Forces and potentials from energy bounds for ¹Σg⁺, ³Σu⁺ and ¹Σu⁺ in Li₂H₂⁶⁺ (line, R = 0.8 bohr)

Two electrons move in the continuum around fixed nuclei: Li(1), H(1), H(2) and Li(2) lie on a line in that order, with spacing R, where R = 0.8. In atomic units Ĥ = h₁ + h₂ + 1/r₁₂, with h = −∇²/2 − 3/r_Li(1) − 1/r_H(1) − 1/r_H(2) − 3/r_Li(2). Energies omit the nuclear repulsion, 1/0.8 + 2·3/0.8 + 2·3/1.6 + 9/2.4 = 16.25. The point group is D∞h, of whose rotations about the z axis only multiples of 45° are used to sort the states. In each of the sectors ¹Σg⁺ (totally symmetric), ³Σu⁺ (transforming like z) and ¹Σu⁺, the levels are E₀ ≤ E₁ ≤ …, with each multiplet counted once. What does an enclosure of E₀ prove about the exact state?

Bounds are rounded outwards (lower ones and ρ down, upper ones up), and the factor 2λ + 2c − s is rounded up. Relative widths come from the printed numbers.

Certified lower bounds on the levels of h include −7.870 (1σg), −7.661 (1σu), −5.315 (2σg) and −3.239 (2σu). Their sums bound the levels of Ĥ, as the repulsion is positive. Bazley's projection, 1/r₁₂ ≥ (Q r₁₂ Q)⁻¹ with Q spanned by the pairs of 30 orbitals, restores part of it:

sector | some low configurations without repulsion | Bazley's E₀ ≥ | Bazley's E₁ ≥
¹Σg⁺ | (1σg)² −15.740, (1σu)² −15.322, 1σg 2σg −13.185 | −15.089 | −13.957
³Σu⁺ | 1σg 1σu −15.531, 1σu 2σg −12.976, 1σg 2σu −11.109 | −15.051 | −12.239
¹Σu⁺ | 1σg 1σu −15.531, 1σu 2σg −12.976, 1σg 2σu −11.109 | −14.008 | −12.026

A normalized ψ of K correlated Gaussians has λ = ⟨Ĥ⟩ and r = (Ĥ − λ)ψ. Even with half its kinetic energy, h is certified to stay above −14.4. So with T the electrons' kinetic energy and any s > 0, Ĥ + c ≥ (T + s)/2 for c = 28.8 + s/2. Given ρ ≤ E₁ and μ ≥ ⟨r|(Ĥ + c)⁻¹|r⟩, the weighted Temple inequality bounds λ − E₀ by ε = μ(ρ + c)/(ρ − λ). Where Bazley's bound on E₀ is closer, ε is the distance to that. The part χ of ψ orthogonal to the exact state lies above ρ and has ⟨χ|Ĥ − E₀|χ⟩ ≤ ε, so ‖χ‖² ≤ b = ε/(ρ − λ) and ⟨χ|T|χ⟩ ≤ τ = 2ε + (2λ + 2c − s)b. By hydrogen's inequality ⟨χ|1/r|χ⟩ ≤ ‖χ‖‖∇χ‖, its 1/r₁₂ is at most √(bτ), and its Σ1/r over both electrons twice that. For an operator A ≥ 0, √⟨A⟩ obeys the triangle inequality, so the exact mean lies between the two values (√⟨ψ|A|ψ⟩ ± √⟨χ|A|χ⟩)², once the larger is divided by 1 − b. Each step is rounded outwards, with μ covering the rounding of λ, and each ± has one more unit in its last digit for the rounding of the root before it.

¹Σg⁺ has ρ = −13.957, s = 5 and c = 31.3. Some smaller bases give:

K | λ | μ | ε | b | τ | √(T in ψ) ± √τ | exact T
32 | −15.0810 | 0.00226 | 0.0080 | 0.00712 | 0.212 | 2.922 ± 0.462 | [6.0, 11.6]
64 | −15.08193 | 0.000212 | 0.00327 | 0.00291 | 0.0864 | 2.922 ± 0.295 | [6.9, 10.4]
128 | −15.082005 | 1.63×10⁻⁵ | 0.000252 | 0.000224 | 0.00666 | 2.9217 ± 0.0818 | [8.06, 9.03]

At K = 256 (100 s), λ = −15.0820110 and μ = 2.18×10⁻⁶. Rounding up, ε = 0.0000337, b = 0.0000337/1.1250110 = 3.00×10⁻⁵, τ = 2·0.0000337 + 27.44·3.00×10⁻⁵ = 0.000891 and √(bτ) = 0.000164.

A | mean in ψ | its root ± √(bound in χ) | exact mean | relative width
T | 8.53642 | 2.9217 ± 0.0300 | [8.36, 8.72] | 4.2%
1/r₁₂ | 0.51100 | 0.7148 ± 0.0130 | [0.492, 0.530] | 7.4%
Σ1/r_Li(1) | 3.30046 | 1.8167 ± 0.0183 | [3.23, 3.37] | 4.2%
Σ1/r_H(1) | 2.16334 | 1.4708 ± 0.0183 | [2.10, 2.22] | 5.5%

³Σu⁺ has ρ = −12.239, s = 5 and c = 31.3. Some smaller bases give:

K | λ | μ | ε | b | τ | √(T in ψ) ± √τ | exact T
32 | −15.04642 | 0.000974 | 0.00458 | 0.00164 | 0.0543 | 2.973 ± 0.235 | [7.4, 10.4]
64 | −15.046768 | 8.57×10⁻⁵ | 0.000582 | 0.000208 | 0.00689 | 2.9734 ± 0.0832 | [8.35, 9.35]
128 | −15.0467985 | 5.62×10⁻⁶ | 0.0000382 | 1.37×10⁻⁵ | 0.000454 | 2.9734 ± 0.0215 | [8.71, 8.97]

At K = 256 (110 s), λ = −15.04680018 and μ = 8.80×10⁻⁷. Rounding up, ε = 0.00000598, b = 0.00000598/2.80780018 = 2.13×10⁻⁶, τ = 2·0.00000598 + 27.51·2.13×10⁻⁶ = 7.06×10⁻⁵ and √(bτ) = 1.23×10⁻⁵.

A | mean in ψ | its root ± √(bound in χ) | exact mean | relative width
T | 8.841154 | 2.97341 ± 0.00842 | [8.79, 8.90] | 1.2%
1/r₁₂ | 0.474462 | 0.68881 ± 0.00352 | [0.4696, 0.4794] | 2.1%
Σ1/r_Li(1) | 3.353214 | 1.83118 ± 0.00497 | [3.335, 3.372] | 1.1%
Σ1/r_H(1) | 2.121567 | 1.45656 ± 0.00497 | [2.107, 2.137] | 1.4%

¹Σu⁺ has ρ = −12.026, s = 5 and c = 31.3. Some smaller bases give:

K | λ | μ | ε | b | τ | √(T in ψ) ± √τ | exact T
32 | −13.8886 | 0.00344 | 0.0356 | 0.0192 | 0.644 | 2.688 ± 0.804 | [3.5, 12.5]
64 | −13.88985 | 0.000339 | 0.00351 | 0.00189 | 0.0634 | 2.688 ± 0.253 | [5.9, 8.7]
128 | −13.889969 | 2.97×10⁻⁵ | 0.000308 | 0.000166 | 0.00557 | 2.6885 ± 0.0748 | [6.83, 7.64]

At K = 256 (110 s), λ = −13.8899783 and μ = 3.22×10⁻⁶. Rounding up, ε = 0.0000333, b = 0.0000333/1.8639783 = 1.79×10⁻⁵, τ = 2·0.0000333 + 29.83·1.79×10⁻⁵ = 0.000601 and √(bτ) = 0.000104.

A | mean in ψ | its root ± √(bound in χ) | exact mean | relative width
T | 7.22804 | 2.6885 ± 0.0247 | [7.09, 7.37] | 3.9%
1/r₁₂ | 1.47422 | 1.2142 ± 0.0103 | [1.449, 1.500] | 3.5%
Σ1/r_Li(1) | 3.01431 | 1.7362 ± 0.0146 | [2.96, 3.07] | 3.6%
Σ1/r_H(1) | 2.25319 | 1.5011 ± 0.0146 | [2.209, 2.298] | 3.9%

The total energy E is E₀ ∈ [λ − ε, λ] plus the centres' own 16.25. The virial theorem gives the force on a uniform stretch, −R dE/dR = E + ⟨T⟩:

state | E | E + ⟨T⟩ | dE/dR | the frame tends to
¹Σg⁺ | [1.1679, 1.1680] | [9.5279, 9.8880] | [−12.36, −11.90] | expand
³Σu⁺ | [1.2031, 1.2032] | [9.9931, 10.1032] | [−12.63, −12.49] | expand
¹Σu⁺ | [2.3599, 2.3601] | [9.4499, 9.7301] | [−12.17, −11.81] | expand

The exact means are ordered (with chains of overlapping ones in braces) as follows.
T: ¹Σu⁺ < ¹Σg⁺ < ³Σu⁺
1/r₁₂: ³Σu⁺ < ¹Σg⁺ < ¹Σu⁺
Σ1/r_Li(1): ¹Σu⁺ < {¹Σg⁺, ³Σu⁺}
Σ1/r_H(1): {¹Σg⁺, ³Σu⁺, ¹Σu⁺}, where ³Σu⁺ lies below ¹Σu⁺